Casimir bounds for Fe₁₄ as a 14-site fragment of the honeycomb lattice

All 14 sites are Fe³⁺ (s = 5/2). H = Σ J Sᵢ·Sⱼ over 14 bonds (model values, cm⁻¹):
J = 50 on 3–4, 5–7, 8–10, 11–12
J = 20 on 1–3, 2–4, 4–5, 5–6, 6–8, 7–9, 9–10, 10–11, 11–13, 12–14
Bound E₀, the lowest of its 7.8×10¹⁰ energies, by splitting H into solvable pieces.

Bounds, including those in the coupled state's steps, are rounded outwards (lower ones down, upper ones up). Gaps, the slack and its shares come from the printed numbers.

If H is a sum of pieces, E₀ is at least the sum of their lowest eigenvalues. S(A) sums the spins on the sites A, so S(A)² = Σ s(s+1) + 2Σ Sᵢ·Sⱼ. Two such spins of sizes a and b, coupled to c (written a ⊗ b → c), have S(A)·S(B) = [c(c+1) − a(a+1) − b(b+1)]/2. Images are under (1 14)(2 13)(3 12)(4 11)(5 10)(6 9)(7 8).

Minimizing each bond, E₀ ≥ −10×20×(5/2)×(5/2 + 1) − 4×50×(5/2)×(5/2 + 1) = −3500. That would need S₄·S(2,3,5) = −3×8.75 = −26.25, below its minimum −21.25.

A star is a site with some of its neighbours. A linear program shares the couplings among stars:
  20 S₄·S(2,3,5) ≥ −20×(5/2)×(15/2 + 1) = −425; likewise S₁₁·S(10,12,13)
  20 S₃·S(1,4) ≥ −20×(5/2)×(5 + 1) = −300; likewise S₁₂·S(11,14)
  20 S₅·S(6,7) ≥ −20×(5/2)×(5 + 1) = −300; likewise S₁₀·S(8,9)
  20 S₇·S(5,9) ≥ −20×(5/2)×(5 + 1) = −300; likewise S₈·S(6,10)
  10 S₃·S₄ ≥ −10×(5/2)×(5/2 + 1) = −87.5; likewise S₁₁·S₁₂
  10 S₅·S₇ ≥ −10×(5/2)×(5/2 + 1) = −87.5; likewise S₈·S₁₀
Pairs in several pieces get their full J: 2×20 + 10 = 50 on 3–4, 5–7 (and pairs equivalent by symmetry). So E₀ ≥ −2×425 − 2×300 − 2×300 − 2×300 − 2×87.5 − 2×87.5 = −3000.

Any state's mean energy bounds E₀ from above. A collinear state with 2, 3, 5, 8, 9, 11, 14 down satisfies every bond and gives −4×312.5 − 10×125 = −2500. In a coupled state Sᵢ acts as gᵢS(A) (projection theorem), with g = 1 at first. Joining A to B adds the energy K times the product S(A)·S(B), where K = Σ J gᵢgⱼ over the bonds between them:
  Align S(1,4) to 5: g = 1/2.
  Align S(5,9) to 5: g = 1/2.
  Align S(6,10) to 5: g = 1/2.
  Align S(11,14) to 5: g = 1/2.
  S(11,14) with S₁₂, 5 ⊗ 5/2 → 5/2: product (8.75 − 30 − 8.75)/2 = −15, K = 50×(1/2) + 20×(1/2) = 35, energy −525; g scales by (30 − 15)/8.75 = 12/7 and −5/7.
  S(5,9) with S₇, 5 ⊗ 5/2 → 5/2: product (8.75 − 30 − 8.75)/2 = −15, K = 50×(1/2) + 20×(1/2) = 35, energy −525; g scales by (30 − 15)/8.75 = 12/7 and −5/7.
  S(1,4) with S₃, 5 ⊗ 5/2 → 5/2: product (8.75 − 30 − 8.75)/2 = −15, K = 20×(1/2) + 50×(1/2) = 35, energy −525; g scales by (30 − 15)/8.75 = 12/7 and −5/7.
  S₂ with S(5,7,9), 5/2 ⊗ 5/2 → 5: product (30 − 8.75 − 8.75)/2 = 6.25, K = 0, energy 0; g scales by 1/2 and 1/2.
  S(1,3,4) with S(2,5,7,9), 5/2 ⊗ 5 → 5/2: product (8.75 − 8.75 − 30)/2 = −15, K = 20×(1/2)×(6/7) + 20×(3/7)×(6/7) = 780/49, energy −11700/49; g scales by (8.75 − 15)/8.75 = −5/7 and 12/7.
  S(6,10) with S₈, 5 ⊗ 5/2 → 5/2: product (8.75 − 30 − 8.75)/2 = −15, K = 20×(1/2) + 50×(1/2) = 35, energy −525; g scales by (30 − 15)/8.75 = 12/7 and −5/7.
  S(1…5,7,9) with S(11,12,14), 5/2 ⊗ 5/2 → 5: product (30 − 8.75 − 8.75)/2 = 6.25, K = 0, energy 0; g scales by 1/2 and 1/2.
  S(1…5,7,9,11,12,14) with S₁₃, 5 ⊗ 5/2 → 5/2: product (8.75 − 30 − 8.75)/2 = −15, K = 20×(3/7) = 60/7, energy −900/7; g scales by (30 − 15)/8.75 = 12/7 and −5/7.
  S(1…5,7,9,11,12,13,14) with S(6,8,10), 5/2 ⊗ 5/2 → 0: product (0 − 8.75 − 8.75)/2 = −8.75, K = 2×20×(216/343)×(6/7) + 20×(36/49)×(6/7) > 34.185, energy < −299.11.
So E₀ ≤ −4×525 − 11700/49 − 900/7 − 299.11 < −2766.4, with S = 0.

method | certified E₀ | relative gap to −2858.7
14 bonds | ≥ −3500.0 | 22%
+ 22 stars | ≥ −3000.0 | 4.9%
+ mixtures of S(A)², S(B)², S(A)·S(B) on pairs, ≤ 6 connected sites, stars or bicliques (0.5 s) | ≥ −3000.0 | 4.9%
SDP, ⟨O†O⟩ ≥ 0 for O linear in the spins (49 moments, <0.1 s) | ≥ −3500.1 | 22%
SDP, O quadratic (2177 moments, 7 s) | ≥ −2864.0 | 0.19%
collinear | ≤ −2500.0 | 13%
coupled | ≤ −2766.4 | 3.2%
matrix-product state (80 multiplets kept, S = 0, 3 s) | ≤ −2858.7 | 0

Uncertified ⟨Sᵢ·Sⱼ⟩, averaged over images, in the matrix-product state (coupled state in brackets): −7.32 (−7.50) on 1–3, −7.02 (−6.43) on 2–4, −7.50 (−7.50) on 3–4, −5.78 (−5.51) on 4–5, −6.67 (−4.72) on 5–6, −7.59 (−7.50) on 5–7, −6.95 (−7.50) on 6–8. The last split's slack, −2858.7 + 3000 = 141.3, divides among its pieces by how far their means in that state (from unrounded correlations) exceed their minima:
piece | mean | minimum | share with images
20 S₄·S(2,3,5) | −406 | −425 | 27%
20 S₅·S(6,7) | −285.2 | −300 | 21%
10 S₃·S₄ | −75 | −87.5 | 18%
10 S₅·S₇ | −76 | −87.5 | 16%
20 S₇·S(5,9) | −290.8 | −300 | 13%
20 S₃·S(1,4) | −296.4 | −300 | 5%